Error bounds on the quadrupole moment Θ_xx of H₂BOH

H₂BOH has a symmetric H₂B–O unit in the yz plane, with z pointing from B to O, and H′ turned about z by τ from the +y side. It has B–H = 1.21 Å, B–O = 1.35 Å, O–H′ = 0.97 Å, ∠HBO = 119°, ∠BOH′ = 113° and τ = 0°. Ĥ is the Coulomb Hamiltonian of 8 electrons (8 more are frozen) in 8 orbitals: 5a′² 6a′² 1a″² 7a′² of Hartree–Fock (RHF) in cc-pVDZ, and the lowest 4 of the 5 virtual combinations closest to the STO-3G space. Its rounded integrals define a finite-basis problem, not the continuum one. Energies are in mEh, with totals counted from E(RHF) = −101.332 Eh. The Fock levels are 5a′ −648 (49% on O), 6a′ −573, 1a″ −540 (88% on O), 7a′ −457 (51% on H), 2a″ 260 (88% on B), 8a′ 506 (55% on H′), 9a′ 616 (52% on B) and 10a′ 721 (61% on B). Percentages are uncertified weights of orbitals on sets of like atoms and, below, of vectors in excitations i → a of the RHF determinant (only the largest are listed).

ψ is the lowest of 924 ¹A′ states (in Cs), and A is the quadrupole moment Θ_xx, ½Σq(3x² − r²) over all charges q, about the centre of nuclear charge (in ea₀²). Operators are projected on these states. Enclose ⟨A⟩ in ψ from the means E, a and standard deviations σ, Δ of Ĥ, A in trial states φ: configuration interaction with at most a given number of unpaired electrons, the seniority. A sharp floor under the second level may be used. Bounds are rounded outwards. Widths are taken from the printed bounds; other table entries, intermediate steps and diagnostics use unrounded values.

As an exception, ratios quoted in the text come from the printed numbers. Bounds on sin θ and the margin after ± are rounded up, and the worst-case cos θ down.

The one-electron matrix of A has the rounded eigenvalues −0.74, 0.19, 0.49, 1.28, 2.07, 2.83, 5.02, 5.52, and the nuclei and frozen electrons add −15.87. Filling the unrounded ones from either end with 4 pairs gives A₋ = −13.5 ≤ A ≤ A₊ = 15. Shell by shell, RHF gives −15.874 (nuclei and frozen electrons) + 2×2.093 (5a′) + 2×2.814 (6a′) − 2×0.332 (1a″) + 2×3.624 (7a′) ≈ 0.52. The determinant's Δ² = 2×1.53² (7a′ → 10a′) + 2×1.41² (6a′ → 9a′) + 2×1.23² (5a′ → 9a′) + 2×0.769² (5a′ → 10a′) + 2×0.460² (1a″ → 2a″) + 2×0.393² (6a′ → 8a′) + … ≈ 3.76², and its σ² = 226² is 13% 6a′ 1a″ → 2a″ 10a′, 11% 1a″² → 2a″² and 8.8% 7a′² → 9a′². The second ¹A′ level (86% 1a″ → 2a″), rounded down, is β = 422. A verified Cholesky factorization of Ĥ − β plus a rank-one term proves that only ψ lies below it (this step needs the whole matrix, and is not timed below).

Write ψ = φ cos θ + χ sin θ, with χ ⊥ φ. Any admixture of levels above β adds to the spread of φ's energy, so (Temple, Eckart) tan θ ≤ σ/(β − E), which for seniority 0 is 172.9/(422 + 14.1): at worst, sin θ = 0.369 and cos θ = 0.9294. If B ⪰ 0 has mean b in φ, Cauchy–Schwarz gives ⟨B⟩ ≥ ⟨ψ|B|φ⟩²/b ≥ (b cos θ − Δ sin θ)²/b for a positive bracket (Weinhold). Here a = 0.52 and Δ = 3.688. For B = A + 13.5 the bracket is 14.02×0.9294 − 3.688×0.369 = 11.67, so ⟨A⟩ ≥ −13.5 + 11.67²/14.02 ≈ −3.8. For B = 15 − A the bracket is 14.48×0.9294 − 3.688×0.369 = 12.10, so ⟨A⟩ ≤ 15 − 12.10²/14.48 ≈ 4.9. Without Δ, the bound a ± (A₊ − A₋) sin θ = 0.52 ± 10.6 is 2.4 times as wide.

The same steps for each trial state, with the milliseconds taken to find it, give:
φ | dimension | ms | E | σ | a | Δ | sin θ ≤ | lower | upper
RHF | 1 | <0.1 | 0.0 | 226 | 0.52 | 3.76 | 0.472 | −5.6 | 6.7
seniority 0 | 70 | 0.3 | −14.1 | 173 | 0.52 | 3.69 | 0.369 | −3.8 | 4.9
seniority 2 | 390 | 6 | −19.6 | 144 | 0.47 | 3.61 | 0.310 | −3.0 | 4.0
seniority 4 | 750 | 28 | −32.1 | 16.4 | 0.43 | 3.49 | 0.0362 | 0.16 | 0.71
seniority 6 | 910 | 49 | −32.2 | 4.35 | 0.43 | 3.49 | 0.00959 | 0.36 | 0.50

The RHF value, 0.522, is first excluded by seniority 6, and that proves that correlation in this space lowers ⟨A⟩ by 0.02 to 0.17 ea₀². ⟨A⟩ is positive, as seniority 4 is the first to prove. The width at seniority 6 is 153% of 0.0914, the distance from RHF's 0.5220 to the uncertified true 0.4306.

Diagonalization (uncertified) gives E₀ = −32.18 and ⟨A⟩ = 0.431, and locates the slack. For some of the trial states, the table compares the bound on sin θ that an exact E₀ would allow with the true value, and then shows what the error χ is made of and how much it changes ⟨A⟩:
φ | E − E₀ | Eckart's √((E − E₀)/(β − E₀)) | true sin θ | χ | unsigned cosine of χ and (A − a)φ | linear term, sin 2θ ⟨χ, Aφ⟩ | ⟨A⟩ − a
seniority 0 | 18 | 0.20 | 0.11 | 84% doubles | 0.11 | −0.092 | −0.090
seniority 2 | 13 | 0.17 | 0.091 | 94% doubles | 0.057 | −0.037 | −0.037
seniority 4 | 0.099 | 0.015 | 0.0062 | 69% triples | 0.0031 | 0.00013 | 0.00015
seniority 6 | 0.0062 | 0.0037 | 0.0014 | 98% quadruples | 0.0018 | −1.8×10⁻⁵ | −1.8×10⁻⁵

At seniority 2, the bound on sin θ is 3.4 times the truth: it allows for an error only 454 above E₀, while the root-mean-square excitation is 1590. For seniority 2, (A − a)φ is 98% singles and χ mainly doubles, and taking the two as parallel overstates the linear term 18-fold.

With seniority 6's sin θ ≤ 0.00959, other observables are bounded too:
observable | range | RHF | a | Δ | lower | upper
occupation of 2a″, the number of electrons in that orbital | [0, 2] | 0 | 0.0150 | 0.155 | 0.0121 | 0.0182
dipole moment μ_y, Σqy over all charges q, about the centre of nuclear charge (in D) | [−18.2, 14.9] | 1.53 | 1.51 | 4.33 | 1.42 | 1.60

Varying B–O, with new orbitals, seniority 6 gives:
B–O | β − E | σ | sin θ ≤ | range | a | Δ | lower | upper
1.20 Å | 540 | 4.99 | 0.00924 | [−12, 15.7] | 0.68 | 3.65 | 0.61 | 0.75
1.35 Å | 454 | 4.35 | 0.00959 | [−13.5, 15] | 0.43 | 3.49 | 0.36 | 0.50
1.60 Å | 336 | 6.62 | 0.0198 | [−13.7, 14.3] | 0.08 | 2.70 | −0.04 | 0.19
1.80 Å | 269 | 4.64 | 0.0173 | [−12.5, 14.6] | −0.13 | 2.38 | −0.22 | −0.04
2.20 Å | 184 | 1.01 | 0.00548 | [−12.3, 16.7] | −0.569 | 3.54 | −0.609 | −0.529

So ⟨A⟩ falls at each step up to 1.60 Å, and it has opposite signs at 1.35 Å and 1.80 Å.